Temple–Kato bounds from the top down for a Coulomb-plus-linear potential in two dimensions

A particle in two dimensions has H = −∇² + V with V = r/5 − 4/r (ħ²/2m = 1). E₀ < E₁ < … are its levels with angular momentum ℓ = 1. Starting from a crude lower bound on E₂, enclose E₁ and then E₀.

Bounds are rounded outwards (lower ones down, upper ones up), and energy variances are rounded up. Gaps and percentages come from the rounded numbers as printed.

Writing ψ = re^(iθ)f(r) makes f a radial function in 4 dimensions, with ∇²f = f″ + 3f′/r and weight r³.

The Coulomb potential V₀ = −6/r has levels eₙ = −36/(2n + 3)². Since
  r(V − V₀ − 5/4) = r²/5 − 5r/4 + 2 = (1/5)(r − 25/8)² + 3/64 ≥ 0
min–max gives E₂ ≥ −36/49 + 5/4 = 101/196 > 1/2.

Write η for a state's mean energy and σ² for its variance. For χ = (r − 5/3)φ with φ = e^(−r), Hχ = (r²/5 − 4r/3 + 8/3 − 4/(3r))φ. Averaging over the normalized φ², ⟨rⁿ⁺¹⟩/⟨rⁿ⟩ = (n + 4)/2, so ⟨1/r²⟩ = 2/3, ⟨1/r⟩ = 2/3, ⟨r⟩ = 2, ⟨r²⟩ = 5, ⟨r³⟩ = 15 and ⟨r⁴⟩ = 105/2. Then
  ‖χ‖² = ⟨r² − 10r/3 + 25/9⟩ = 5 − 20/3 + 25/9 = 10/9
  (χ, Hχ) = ⟨r³/5 − 5r²/3 + 44r/9 − 52/9 + 20/(9r)⟩ = 3 − 25/3 + 88/9 − 52/9 + 40/27 = 4/27
  ‖Hχ‖² = ⟨r⁴/25 − 8r³/15 + 128r²/45 − 344r/45 + 32/3 − 64/(9r) + 16/(9r²)⟩ = 21/10 − 8 + 128/9 − 688/45 + 32/3 − 128/27 + 32/27 = 13/90
so η₁ = (4/27)/(10/9) = 2/15 and σ₁² = (13/90)/(10/9) − (2/15)² = 101/900. As (H − E₁)(H − 1/2) ≥ 0, E₁ ≥ 2/15 − (101/900)/(1/2 − 2/15) = −19/110 > −0.17273.

Now E₁ ≥ −1/5 serves in Temple's inequality for the lowest level. For f = (1 + r/3)φ with φ = e^(−5r/3), (H + 1)f = (r²/15 − 53r/135 − 1/3)φ. Averaging over the normalized φ², ⟨rⁿ⁺¹⟩/⟨rⁿ⟩ = 3(n + 4)/10, so ⟨r⟩ = 6/5, ⟨r²⟩ = 9/5, ⟨r³⟩ = 81/25 and ⟨r⁴⟩ = 1701/250. Then
  ‖f‖² = ⟨r²/9 + 2r/3 + 1⟩ = 1/5 + 4/5 + 1 = 2
  (f, (H + 1)f) = ⟨r³/45 − 26r²/405 − 68r/135 − 1/3⟩ = 9/125 − 26/225 − 136/225 − 1/3 = −368/375
  ‖(H + 1)f‖² = ⟨r⁴/225 − 106r³/2025 + 1999r²/18225 + 106r/405 + 1/9⟩ = 189/6250 − 106/625 + 1999/10125 + 212/675 + 1/9 = 244649/506250
so η = −1 + (−368/375)/2 = −559/375 and σ² = (244649/506250)/2 − (184/375)² < 0.000875. Thus E₀ ≥ −559/375 − 0.000875/(−1/5 + 559/375) > −1.49135.

Since E₀ ≤ −559/375, also (H + 559/375)(H − E₁) ≥ 0, and χ gives Kato's E₁ ≤ 2/15 + (101/900)/(2/15 + 559/375) = 7397/36540 < 0.20244.

So −1.49135 ≤ E₀ ≤ −1.49066, a gap of 0.034% of the kinetic energy (2.04). Numerically (uncertified) E₀ ≈ −1.490869. On the same scale the lower bound misses it by 0.024%, and the upper by 0.010%. The interval −0.17273 ≤ E₁ ≤ 0.20244, around the numerical 0.112100, is 23% of the numerical spacing.